7 repelling beads joined by 10 springs

Classical beads a to g move in three dimensions. Each of the springs ab, af, ag, bc, be, cd, cf, de, dg, ef has the energy r²/2, and each of the 21 pairs of beads adds 1/r, r being their distance. Springs can cross. Enclose the lowest energy E₀.

Bounds are rounded outwards (lower ones down, upper ones up), the best c down, and energies in other dimensions up. Unless stated otherwise, gaps come from the printed bounds.

For any w > 0, 1/r ≥ m(w) − wr²/2 with m = (3/2)w^(1/3), and equality at w = 1/r³. Giving each pair a weight w leaves Σ m(w) plus a quadratic form in the positions, with the matrix Ω = L − L(w), where L is the springs' graph Laplacian and L(w) that of the weights. So Ω ⪰ 0 proves E₀ ≥ Σ m(w).

Equal weights. The degrees are 3, 3, 3, 3, 3, 3, 2, and det(λ − L) = λ(λ − 3)²(λ² − 6λ + 7)(λ² − 8λ + 13). Its lowest nonzero root, 1.5858, must cover the eigenvalue 7w of L(w), so w = 0.2265 (rounded down) and E₀ ≥ 19.20.

Paths. There are 10, 11 pairs at graph distances D = 1, 2. Try w = c/D³. By Cauchy–Schwarz a pair's r² is at most D times the sum of r² along a shortest path, so it loads each spring there by c/D², shared equally among such paths. The loads, divided by c, are
ag dg: 1 + 3/4 = 1.75
ab af cd de: 1 + (7/3)/4 = 1.5833
bc be cf ef: 1 + (5/3)/4 = 1.4167
Loads up to 1 keep Ω ⪰ 0, so c ≈ 0.5714. The unrounded c gives m ≈ 1.2447, 0.6224 and E₀ ≥ 19.29. Testing Ω directly allows c = 0.7008, for 20.65.

Free weights. E is convex in the Gram matrix of the beads, so its minimum in 6 dimensions is easy to find, and its unrounded distances give the best w, here rounded down.
pairs | D | r | w | m | r in 3D
ab af cd de | 1 | 1.236 | 0.529 | 1.2131 | 1.10–1.33
ag dg | 1 | 1.258 | 0.502 | 1.1921 | 1.29
bc be cf ef | 1 | 1.172 | 0.621 | 1.2797 | 0.99–1.41
ac ae bd df | 2 | 1.654 | 0.22 | 0.9055 | 1.56–1.90
ad | 2 | 1.692 | 0.206 | 0.8859 | 1.81
bf ce | 2 | 1.314 | 0.44 | 1.1409 | 1.17
bg cg eg fg | 2 | 2.002 | 0.124 | 0.7480 | 1.77–2.21
Ω has the diagonal 0.794, 0.445, 0.445, 0.794, 0.445, 0.445, 0.5, and exact elimination finds only the positive pivots 0.794, 0.166, 0.01, 0.01, 0.005, 0.003. So E₀ ≥ 22.13. Weights of 14 digits (<0.01 s) give 22.15, and with the best of 150 descents in 3D,
22.15 ≤ E₀ ≤ 22.49.

Relative to the upper bound, the gap is 15% with equal weights, 14% with paths, 8.2% with the best c and 1.5% with free weights. The relaxed optimum spans 4 dimensions (numerically), with Σx² = 3.20, 1.94, 0.863, 0.863 along its principal axes. The trial has Σx² = 3.49, 2.39, 1.14. Of the gap, from unrounded values, 10.1% is the quadratic form Ω, and the tangents lose 89.9%, led by the rows of bc (41.0%), ab (13.9%) and ac (13.0%). The best energies found in 1D (28.36) and in 2D (23.39) obey the same bound.